Ising model on the tetragonal lattice of chains, with J₁, J₂, J₃ and Y

The infinite tetragonal lattice of chains consists of the integer points (x, y, z), with metric R² = 3x² + 3y² + z². Each site has a spin σ = ±1, and H = Σ J σᵢσⱼ + Σ Y σᵢσⱼσₖσₗ, counting each pair once, with couplings labelled by symmetry class. Y acts on every image of the 4-site cluster (0,0,−1), (0,0,0), (1,0,0), (0,0,1) (4 per site).

class | R² | example | pairs per site
1 | 1 | (0,0,0) to (0,0,1) | 1
2 | 3 | (0,0,0) to (1,0,0) | 2
3 | 4 | (0,0,0) to (1,0,1), Δz = ±1 | 4

Bound the ground-state energy per site, E₀, for (J₁, J₂, J₃, Y) = (−3, 1, 1, −1), (3, 1, 1, 1), (−3, −1, −1, 1) and (3, −1, −1, −1).

With spatial averages C = ⟨σᵢσⱼ⟩ and U = ⟨σᵢσⱼσₖσₗ⟩, the energy per site is E = J₁C₁ + 2J₂C₂ + 4J₃C₃ + 4YU. An inequality that holds in every state of a small cluster can be averaged over all the cluster's symmetry images. That makes it a linear constraint on these moments in any configuration, periodic or not. Below, a, b, c, … are the values on a cluster's sites, in order, and brackets give the classes of their pairs. Each step adds a constraint that the last optimum violates, and minimizes E again. The steps were picked from a wider search, with the final certificate known.

For (−3, 1, 1, −1), E = −3C₁ + 2C₂ + 4C₃ − 4U. Term by term, E ≥ −13 at the moments (C₁, C₂, C₃, U) = (1, −1, −1, 1).
On the 4-site cluster a (0,0,−1), b (0,0,0), c (1,0,0), d (0,0,1), add these lines, whose means follow the arrows:
  −(ab + bd) → −2C₁
  ac + cd → 2C₃
  −2abcd → −2U
Over 2⁴ states the least sum is −2, so L₁ = 1 − C₁ + C₃ − U ≥ 0. It was −2 at the last optimum; now linear programming gives E ≥ −7 at (−1, −1, −1, 1).
On the right triangle a (0,0,0), b (1,0,0), c (0,0,1) [ac in class 1; ab in 2; bc in 3], ⟨(a+b+c)²⟩ = 3 + 2C₁ + 2C₂ + 2C₃ ≥ 1, as the sum is odd, so L₂ = 1 + C₁ + C₂ + C₃ ≥ 0. It was −2; now E ≥ −6 at (0, −1, 0, 1).
The certificate is E + 6 = (7/2)L₁ + (1/2)L₂ + (3/2)(1 + C₂) + (1/2)(1 − U), in which no term is negative. From above, a search of periodic cells suggests σ = −1 only where 2x + 2y + z ≡ 0, 1 mod 4 (4-site cell). Per cell 2 of 4, 8 of 8 and 8 of 16 pairs are antiparallel, which matches the optimum, so E₀ = −6.
Relative to the ordering energy (a uniformly random configuration’s energy minus this one’s), 6, the gap went 117%, 17%, 0, and dropping one constraint reopens it to 117% (L₁) or 17% (L₂). For general couplings the multipliers are (4J₃ − J₁)/2 on L₁, (J₁ + 4J₃)/2 on L₂, (4J₂ − J₁ − 4J₃)/2 on (1 + C₂) and (J₁ − 4J₃ − 8Y)/2 on (1 − U). Varying Y alone, the proof holds for Y ≤ −7/8. Above −7/8 the structure is beaten by σ = −1 only where x + y ≡ 0 mod 2 (2-site cell), with moments (1, −1, −1, −1).

For (3, 1, 1, 1), E = 3C₁ + 2C₂ + 4C₃ + 4U. With L₁ and L₂, E ≥ −9 at (−1, 1, −1, −1).
On the sites of L₁, add:
  ab + bd → 2C₁
  ac + cd → 2C₃
  2abcd → 2U
Over 2⁴ states the least sum is −2, so L₃ = 1 + C₁ + C₃ + U ≥ 0. It was −2; now E ≥ −7 at (1, −1, −1, −1).
The certificate is E + 7 = 2L₂ + L₃ + (1 + C₃) + 3(1 + U). Take σ = −1 only where x + y ≡ 0 mod 2 (2-site cell). Per cell 0 of 2, 4 of 4 and 8 of 8 pairs are antiparallel, which matches the optimum, so E₀ = −7.
Relative to the ordering energy, 7, the gap went 29%, 0, and dropping one constraint reopens it to 29% (L₃). Dropping just L₂ costs nothing. The simpler choice of σ = +1 everywhere has moments (1, 1, 1, 1), so the certificate's nonzero terms are L₂ = 4, L₃ = 4, 1 + C₃ = 2 and 1 + U = 2, and it lies 2·4 + 4 + 2 + 3·2 = 20 above the lower bound.

For (−3, −1, −1, 1), E = −3C₁ − 2C₂ − 4C₃ + 4U. With L₁ to L₃, E ≥ −13 at (1, 1, 1, −1).
On the sites of L₁, add:
  −(ab + bd) → −2C₁
  −(ac + cd) → −2C₃
  2abcd → 2U
Over 2⁴ states the least sum is −2, so L₄ = 1 − C₁ − C₃ + U ≥ 0. It was −2; now E ≥ −7 at (−1, 1, 1, −1).
On the sites of L₂, (a−b+c)² ≥ 1 gives L₅ = 1 + C₁ − C₂ − C₃ ≥ 0. It was −2; now E ≥ −6 at (0, 1, 0, −1).
The certificate is E + 6 = (7/2)L₄ + (1/2)L₅ + (3/2)(1 − C₂) + (1/2)(1 + U). Take σ = −1 only where z ≡ 0, 1 mod 4 (4-site cell). Per cell 2 of 4, 0 of 8 and 8 of 16 pairs are antiparallel, which matches the optimum, so E₀ = −6.
Relative to the ordering energy, 6, the gap went 117%, 17%, 0, and dropping one constraint reopens it to 117% (L₄) or 17% (L₅). For general couplings the multipliers are (−J₁ − 4J₃)/2 on L₄, (J₁ − 4J₃)/2 on L₅, (4J₃ − J₁ − 4J₂)/2 on (1 − C₂) and (J₁ + 4J₃ + 8Y)/2 on (1 + U). Varying J₂ alone, the proof holds for J₂ ≤ −1/4. Above −1/4 the structure is beaten by σ = −1 only where x + y + z ≡ 0 mod 2 (2-site cell), with moments (−1, −1, 1, −1).

For (3, −1, −1, −1), E = 3C₁ − 2C₂ − 4C₃ − 4U. With L₁ to L₅, E ≥ −9 at (−1, −1, 1, 1).
On the sites of L₁, add:
  ab + bd → 2C₁
  −(ac + cd) → −2C₃
  −2abcd → −2U
Over 2⁴ states the least sum is −2, so L₆ = 1 + C₁ − C₃ − U ≥ 0. It was −2; now E ≥ −7 at (1, 1, 1, 1).
The certificate is E + 7 = 2L₅ + L₆ + (1 − C₃) + 3(1 − U). Take σ = +1 everywhere. Per cell 0 of 1, 0 of 2 and 0 of 4 pairs are antiparallel, which matches the optimum, so E₀ = −7.
Relative to the ordering energy, 7, the gap went 29%, 0, and dropping one constraint reopens it to 29% (L₆). Dropping just L₅ costs nothing. As C₁ = 1 + L₆ − (1 − C₃) − (1 − U), and C₁ ≤ 1 always, any configuration within ε of E₀ has 1 − ε ≤ C₁ ≤ 1.

The searches whose results were kept took 1 s.